Order of two Bloch levels at Γ in a hexagonal lattice with space group P6̄c2

A particle in the infinite continuum has H = −∇² + V, with

V = −0.6 C₁ + 0.5 C₂ − 0.8 C₃
C₁ = sin x − sin y − sin(x − y)
C₂ = [sin x − sin y − sin(x − y)] cos 2z
C₃ = [sin(2x − y) − sin(x − 2y) − sin(x + y)] sin z

The coordinates are the phases bᵢ·r of the cell's reciprocal basis, so ∇² = ∂x² + ∂x∂y + ∂y² + 0.25∂z², with energies in units of ħ²b₁²/2m. Reciprocal vectors G = (h, j, l) have integer entries, and |G|² = h² + hj + j² + 0.25l².

At Bloch vector k = (0, 0, 0), sector A is odd under (x, y, z) → (−x + y, y, z + π) and (−y, x − y, −z + π). Sector B is odd under (x, x − y, z + π) and (−x + y, y, −z). Bound their lowest levels, E_A and E_B, and Δ = E_B − E_A.

Bounds are rounded outwards (lower ones down, upper ones up), and each term in a sum's upper bound is rounded up. Percentages, and bounds on Δ for this V, come from the printed numbers.

Term by term V ≥ −(0.6×3 + 0.5×3 + 0.8×3) = −5.7, and subdividing the cell proves V ≥ v = −2.86.

Sector A has symmetrized waves of kinetic energy 0.25, 1.25, 1.25, …, of which four are needed.

function | kinetic energy t | mean square
f₁ = cos z | 0.25 | 1/2
f₂ = [sin x − sin y − sin(x − y)] cos z | 1.25 | 3/4
f₃ = [sin x − sin y − sin(x − y)] cos 3z | 3.25 | 3/4
f₄ = [sin(2x − y) − sin(x − 2y) − sin(x + y)] sin 2z | 4 | 3/4

C₁f₁ = f₂
C₂f₁ = (1/2) f₂ + (1/2) f₃
C₃f₁ = (1/2) f₄
Vf₁ = −0.35 f₂ + 0.25 f₃ − 0.4 f₄

So f₁ has energy θ = 0.25, and squared couplings (after normalization) w₂ = 0.35²×(3/2) = 0.18375, w₃ = 0.25²×(3/2) = 0.09375 and w₄ = 0.4²×(3/2) = 0.24. W = V − v is nonnegative with mean 2.86 in f₁, so Cauchy–Schwarz gives W ≥ |Wf₁⟩⟨Wf₁|/⟨f₁, Wf₁⟩ (Aronszajn). This rank-one term lifts the lowest level of −∇² + v from −2.61 to at least E, for any E between that and the next level, −1.61, at which Σ w/(t + v − E) ≤ 2.86²/(E + 2.61) − 2.86. At E = −1.65 the left side is 0.18375/0.04 + 0.09375/2.04 + 0.24/2.79 ≤ 4.594 + 0.046 + 0.087 = 4.727 and the right is at least 5.66, so E_A ≥ −1.65. V averages 0 in f₂, so f₁ + u f₂ has energy (0.25 − 1.05 u + 1.875 u²)/(1 + 1.5 u²), and u = 0.3 gives E_A ≤ 0.10.

Sector B starts at t = 0.25, 1.25, 1.25, …, of which five are needed.

function | t | mean square
g₁ = sin z | 0.25 | 1/2
g₂ = [sin x − sin y − sin(x − y)] sin z | 1.25 | 3/4
g₃ = sin(2x − y) − sin(x − 2y) − sin(x + y) | 3 | 3/2
g₄ = [sin x − sin y − sin(x − y)] sin 3z | 3.25 | 3/4
g₅ = [sin(2x − y) − sin(x − 2y) − sin(x + y)] cos 2z | 4 | 3/4

C₁g₁ = g₂
C₂g₁ = −(1/2) g₂ + (1/2) g₄
C₃g₁ = (1/2) g₃ − (1/2) g₅
Vg₁ = −0.85 g₂ − 0.4 g₃ + 0.25 g₄ + 0.4 g₅

Here θ = 0.25, and w₂ = 0.85²×(3/2) = 1.08375, w₃ = 0.4²×3 = 0.48, w₄ = 0.25²×(3/2) = 0.09375 and w₅ = 0.4²×(3/2) = 0.24. Now W has mean 2.86, and E = −1.78 lies between −2.61 and −1.61. The sum is 1.08375/0.17 + 0.48/1.92 + 0.09375/2.17 + 0.24/2.92 ≤ 6.375 + 0.250 + 0.044 + 0.083 = 6.752, against 2.86²/0.83 − 2.86 ≥ 6.994, so E_B ≥ −1.78. V averages 0 in g₂, so g₁ + u g₂ has energy (0.25 − 2.55 u + 1.875 u²)/(1 + 1.5 u²), and u = 0.51 gives E_B ≤ −0.40.

So far −1.88 ≤ Δ ≤ 1.25, which leaves the order open. Now let P project on a sector's n functions of least kinetic energy, listed above or not. Ritz's upper bound ignores the rest. Schur's lower bound keeps the couplings to them, but lowers V to −2.86 among them. Aronszajn's lowers W = V + 2.86 ≥ 0 to WP(PWP)⁻¹PW, and also bounds the second level, which Temple's inequality needs.

sector | n | Ritz (upper) | Schur | Aronszajn | Temple | (upper − best lower)/splitting | time
A | 1 | 0.25 | −1.72 | −1.65 | no bound | 257% | 4 ms
A | 3 | 0.08 | −0.68 | −0.64 | no bound | 97% | 4 ms
A | 7 | 0.02 | −0.20 | −0.17 | −0.40 | 26% | 5 ms
A | 19 | −0.0509 | −0.0607 | −0.0601 | −0.1095 | 1.2% | 5 ms
A | 42 | −0.05735 | −0.05749 | −0.05749 | −0.05915 | 0.019% | 9 ms
A | 94 | −0.05746442 | −0.05746491 | −0.05746490 | −0.05747648 | 6.5×10⁻⁵% | 24 ms
B | 1 | 0.25 | −2.14 | −1.78 | no bound | 274% | 4 ms
B | 3 | −0.53 | −1.17 | −1.02 | no bound | 66% | 3 ms
B | 8 | −0.71 | −0.89 | −0.86 | −1.14 | 20% | 5 ms
B | 18 | −0.784 | −0.803 | −0.802 | −0.866 | 2.4% | 6 ms
B | 42 | −0.79725 | −0.79762 | −0.79761 | −0.80060 | 0.049% | 10 ms
B | 95 | −0.7975500 | −0.7975519 | −0.7975519 | −0.7975808 | 0.00026% | 23 ms

Hence −0.74008748 ≤ Δ ≤ −0.74008510, and B is lower. Among all the levels at this k (uncertified), E_A is band 3 and E_B is band 2.

First-order perturbation theory gives Δ = 0, missing the splitting. Second order gives 0.25 − 0.18375/1 − 0.09375/3 − 0.24/3.75 ≈ −0.029 for A, which is provably too high, by about 3.8% of |Δ|. For B it gives 0.25 − 1.08375/1 − 0.48/2.75 − 0.09375/3 − 0.24/3.75 ≈ −1.104, which is provably too low, by about 41% of |Δ|.

By Hellmann–Feynman, ⟨C⟩ is a level's slope in that term's amplitude. Every term has mean 0 in f₁ and g₁. The means in the converged states are uncertified, and the last column is proved.

term | mean in state A | in state B | Δ without the term
C₁ | 1.07 | 1.59 | [−0.157, −0.156]
C₂ | 0.21 | −1.06 | [−0.0986, −0.0985]
C₃ | 0.15 | 0.24 | [−0.708, −0.707]